Is there a gap in a four-state chain with the moves 02 ↔ 32, 03 ↔ 11, 10 ↔ 31 and 20 ↔ 30?

Each site of an infinite chain has the states |0⟩, |1⟩, |2⟩, |3⟩, and H = Σhᵢ, where hᵢ acts on 2 consecutive sites as P₁ + P₂ + P₃ + P₄ + 2P₅, with orthogonal projectors on
P₁: 2|02⟩ − |32⟩
P₂: |03⟩ − 2|11⟩
P₃: |10⟩ − |31⟩
P₄: 3|20⟩ − 2|30⟩
P₅: the span of |23⟩, |33⟩
Bound Δ, the infimum of the positive spectrum over all finite defects and domain walls between zero-energy states.

All bounds are rounded outwards (lower ones down, upper ones up). The percentage width comes from the printed bounds.

Up to period 3, the repeating patterns on which no term acts are 0, 2, 12 and 122.

Upper bounds. H maps a finite defect in such patterns only to other shapes and positions of it, and any positive level among these is at least Δ. A search of hundreds of defects for low levels gave these examples:
- …222 000… and …222 3 000… form a closed class, which stays in place. On it 13H = [[9,−6], [−6,30]]. Here the lowest level is (39 − 3√65)/26 ≤ 0.5698.
- …222 10 222…, …222 31 222… and …222 13 222… form a closed class, which stays in place. On it 10H = [[13,−5,−4], [−5,25,0], [−4,0,2]]. Here the lowest level is at most 0.05943, a root of 5x³ − 20x² + 18x − 1.
- …000 2000 222… belongs to a closed class of 39 shapes, which stays in place. Here the lowest level is at most 0.01358.
- …000 10 222… reaches more than 1000 shapes. Keeping 3, 10, 40, 200, 1000 of them, always adding the narrowest neighbour (widths up to 2, 4, 5, 6, 7), and minimizing ⟨H²⟩/⟨H⟩, which ignores zero modes, gives Δ ≤ 0.293, 0.0337, 0.00833, 0.00833, 0.00833.

On 3 sites, h₁+h₂ splits the strings on which it acts into connected classes. Those with the lowest nonzero levels are:
010 031 103 111 313: [[5,−5,0,0,0], [−5,7,0,−4,0], [0,0,7,−4,−5], [0,−4,−4,16,0], [0,0,−5,0,5]]/10, characteristic polynomial x(10x² − 12x + 1)(10x² − 28x + 17), eigenvalues 0, (6 − √26)/10, (14 − √26)/10, (6 + √26)/10, (14 + √26)/10
020 030 110 131 320 330: [[194,−60,0,0,−52,0], [−60,66,−52,0,0,0], [0,−52,169,−65,0,0], [0,0,−65,65,0,0], [−52,0,0,0,116,−60], [0,0,0,0,−60,300]]/130, characteristic polynomial 4225x⁶ − 29575x⁵ + 77025x⁴ − 91975x³ + 49996x² − 10848x + 576, eigenvalues 0.0765, 0.372, 0.669, 1.58, …
100 310 331: [[1,−1,0], [−1,2,−1], [0,−1,5]]/2, characteristic polynomial 4x³ − 16x² + 15x − 2, eigenvalues 0.159, 1.18, 2.66
101 203 211 303 311: [[65,0,0,0,−65], [0,116,−52,−60,0], [0,−52,104,0,0], [0,−60,0,66,−52], [−65,0,0,−52,169]]/130, characteristic polynomial x(325x⁴ − 1300x³ + 1755x² − 910x + 148), eigenvalues 0, 0.303, 0.662, 1.34, 1.70
102 132 312: [[13,−4,−5], [−4,2,0], [−5,0,5]]/10, characteristic polynomial x(5x² − 10x + 3), eigenvalues 0, (5 − √10)/5, (5 + √10)/5
210 231: [[1,−1], [−1,5]]/2, characteristic polynomial x² − 3x + 1, eigenvalues (3 − √5)/2, (3 + √5)/2

Lower bounds. Let εₘ be the least nonzero level of m consecutive terms with open ends. Terms more than 1 apart commute, so their products are ≥ 0, and ‖h‖ ≤ 2. Squaring the block and adding its translates, as Knabe did, then gives Δ ≥ (mεₘ − 2)/(m − 1), which no length below makes positive. More flexibly, a semidefinite program makes Σᵢⱼhᵢhⱼ/(m − |i − j|) − γΣhᵢ/m + Y⊗1 − 1⊗Y ≥ 0 on the block, where Y acts on the excited states of m − 1 terms, within each class of strings that they connect. Over all translates Y cancels and only distant products are missing, so H² ≥ γH and Δ ≥ γ.
m | largest matrix | εₘ ≥ | in the class of | unknowns in Y | γ | seconds
2 | 6 | 0.0765 | 020 | 6 | fails (≈ −0.82) | 0.05
3 | 28 | 0.00550 | 0102 | 86 | fails (≈ −0.14) | 0.1
4 | 140 | 0.00550 | 01021 | 1036 | 0.00542 | 3

What mattered at m = 4. Each version of that inequality is limited by a worst block state (uncertified), whose products at distance 0, 1, … add up to about the best γ, in units of its energy. With Y = 0 it has 30, 57, 13, ≈0% of its energy on successive terms (averaged over degenerate states), whereas Y forces equal shares.
version | % of its energy in the leading parts of h | products by distance | γ
Y = 0 | P₃: 52, P₂: 21, P₅: 14, P₁: 13 | 1.137, −1.524, 0.038, ≈0 | none
no products beyond distance 1 | P₂: 48, P₃: 22, P₄: 14, P₁: 12, the rest: 4 | 1.039, −1.269 | none
full | P₂: 65, P₃: 26, P₁: 6, P₅: 3, the rest: <1 | 1.0265, −1.0756, 0.0476, 0.0070 | 0.00542

So 0.00542 ≤ Δ ≤ 0.00833, a width of 35% of the upper bound.